Lehmann's and Ritz's bounds from two functions for a quartic single well

(a) A particle on the line has H = −d²/dx² + V with V = x⁴/2 + x²/4 − x/4 (ħ²/2m = 1). E₀ < E₁ < … are its levels. Enclose E₀ and E₁ with 2 × 2 matrices.
(b) As in (a), with V = x⁴/2 + x²/4 − x.

Bounds, including those on roots, are rounded outwards (lower ones down, upper ones up). Percentage gaps come from the rounded numbers as printed.

(a) The harmonic potential V₀ = 9x²/4 − 9x/40 has levels eₙ = (3/2)(2n + 1) − 9/1600. Since
  V − V₀ + 17/8 = x⁴/2 − 2x² − x/40 + 17/8 = (1/2)(x² − 41/20)² + (1/20)(x − 1/4)² + 33/1600 ≥ 0
min–max gives E₂ ≥ 11991/1600 − 17/8 = 8591/1600 > 16/3.

Put K = H − 16/3, and take χ₁ = φ = e^(−3x²/4) and χ₂ = xφ. Then Kχ₁ = (x⁴/2 − 2x² − x/4 − 23/6)φ and Kχ₂ = (x⁵/2 − 2x³ − x²/4 − 5x/6)φ. Averaging over the normalized φ², x is Gaussian with mean 0 and variance 1/3, so ⟨x⟩ = 0, ⟨x²⟩ = 1/3, ⟨x³⟩ = 0, ⟨x⁴⟩ = 1/3, ⟨x⁵⟩ = 0, ⟨x⁶⟩ = 5/9, ⟨x⁷⟩ = 0, ⟨x⁸⟩ = 35/27, ⟨x⁹⟩ = 0 and ⟨x¹⁰⟩ = 35/9. Then
  A₁₁ = (χ₁, Kχ₁) = ⟨x⁴/2 − 2x² − x/4 − 23/6⟩ = 1/6 − 2/3 − 23/6 = −13/3
  A₁₂ = (χ₁, Kχ₂) = ⟨x⁵/2 − 2x³ − x²/4 − 5x/6⟩ = −1/12
  A₂₂ = (χ₂, Kχ₂) = ⟨x⁶/2 − 2x⁴ − x³/4 − 5x²/6⟩ = 5/18 − 2/3 − 5/18 = −2/3
  B₁₁ = (Kχ₁, Kχ₁) = ⟨x⁸/4 − 2x⁶ − x⁵/4 + x⁴/6 + x³ + 739x²/48 + 23x/12 + 529/36⟩ = 35/108 − 10/9 + 1/18 + 739/144 + 529/36 = 8249/432
  B₁₂ = (Kχ₁, Kχ₂) = ⟨x⁹/4 − 2x⁷ − x⁶/4 + 5x⁵/3 + x⁴ + 451x³/48 + 7x²/6 + 115x/36⟩ = −5/36 + 1/3 + 7/18 = 7/12
  B₂₂ = (Kχ₂, Kχ₂) = ⟨x¹⁰/4 − 2x⁸ − x⁷/4 + 19x⁶/6 + x⁵ + 163x⁴/48 + 5x³/12 + 25x²/36⟩ = 35/36 − 70/27 + 95/54 + 163/144 + 25/108 = 649/432
and the overlaps are S = [[1, 0], [0, 1/3]]. A is negative definite, with determinant 415/144.

Write E = 16/3 − s. Ritz's det(A + sS) = 0 is 48s² − 304s + 415 = 0, with roots of at least 4.342 and 1.991. Lehmann's det(B + sA) = 0 is 537840s² − 3572496s + 5290097 = 0, with roots of at most 4.414 and 2.229. The latter is Ritz's method for 1/K on the vectors Kχ, and gives lower bounds on E₀ and E₁, since K has no third negative level.

So 0.919 ≤ E₀ ≤ 0.992 and 3.104 ≤ E₁ ≤ 3.343, gaps of 3.1% and 10% of the numerical spacing. The uncertified numerical values are 0.9403 and 3.2905.

(b) The harmonic potential V₀ = 16x²/9 − 8x/9 has levels eₙ = (4/3)(2n + 1) − 1/9. Since
  V − V₀ + 4/3 = x⁴/2 − 55x²/36 − x/9 + 4/3 = (1/2)(x² − 19/12)² + (1/18)(x − 1)² + 7/288 ≥ 0
min–max gives E₂ ≥ 59/9 − 4/3 = 47/9.

Put K = H − 47/9, and take χ₁ = φ = e^(−3x²/4) and χ₂ = xφ. Then Kχ₁ = (x⁴/2 − 2x² − x − 67/18)φ and Kχ₂ = (x⁵/2 − 2x³ − x² − 13x/18)φ. Averaging over the normalized φ², x is Gaussian with mean 0 and variance 1/3, so ⟨x⟩ = 0, ⟨x²⟩ = 1/3, ⟨x³⟩ = 0, ⟨x⁴⟩ = 1/3, ⟨x⁵⟩ = 0, ⟨x⁶⟩ = 5/9, ⟨x⁷⟩ = 0, ⟨x⁸⟩ = 35/27, ⟨x⁹⟩ = 0 and ⟨x¹⁰⟩ = 35/9. Then
  A₁₁ = (χ₁, Kχ₁) = ⟨x⁴/2 − 2x² − x − 67/18⟩ = 1/6 − 2/3 − 67/18 = −38/9
  A₁₂ = (χ₁, Kχ₂) = ⟨x⁵/2 − 2x³ − x² − 13x/18⟩ = −1/3
  A₂₂ = (χ₂, Kχ₂) = ⟨x⁶/2 − 2x⁴ − x³ − 13x²/18⟩ = 5/18 − 2/3 − 13/54 = −17/27
  B₁₁ = (Kχ₁, Kχ₁) = ⟨x⁸/4 − 2x⁶ − x⁵ + 5x⁴/18 + 4x³ + 143x²/9 + 67x/9 + 4489/324⟩ = 35/108 − 10/9 + 5/54 + 143/27 + 4489/324 = 1495/81
  B₁₂ = (Kχ₁, Kχ₂) = ⟨x⁹/4 − 2x⁷ − x⁶ + 16x⁵/9 + 4x⁴ + 89x³/9 + 40x²/9 + 871x/324⟩ = −5/9 + 4/3 + 40/27 = 61/27
  B₂₂ = (Kχ₂, Kχ₂) = ⟨x¹⁰/4 − 2x⁸ − x⁷ + 59x⁶/18 + 4x⁵ + 35x⁴/9 + 13x³/9 + 169x²/324⟩ = 35/36 − 70/27 + 295/162 + 35/27 + 169/972 = 406/243
and the overlaps are S = [[1, 0], [0, 1/3]]. A is negative definite, with determinant 619/243.

Write E = 47/9 − s. Ritz's det(A + sS) = 0 is 81s² − 495s + 619 = 0, with roots of at least 4.357 and 1.753. Lehmann's det(B + sA) = 0 is 50139s² − 337941s + 506503 = 0, with roots of at most 4.491 and 2.25.

So 0.731 ≤ E₀ ≤ 0.866 and 2.972 ≤ E₁ ≤ 3.470, gaps of 5.4% and 20% of the numerical spacing. The uncertified numerical values are 0.7745 and 3.2520.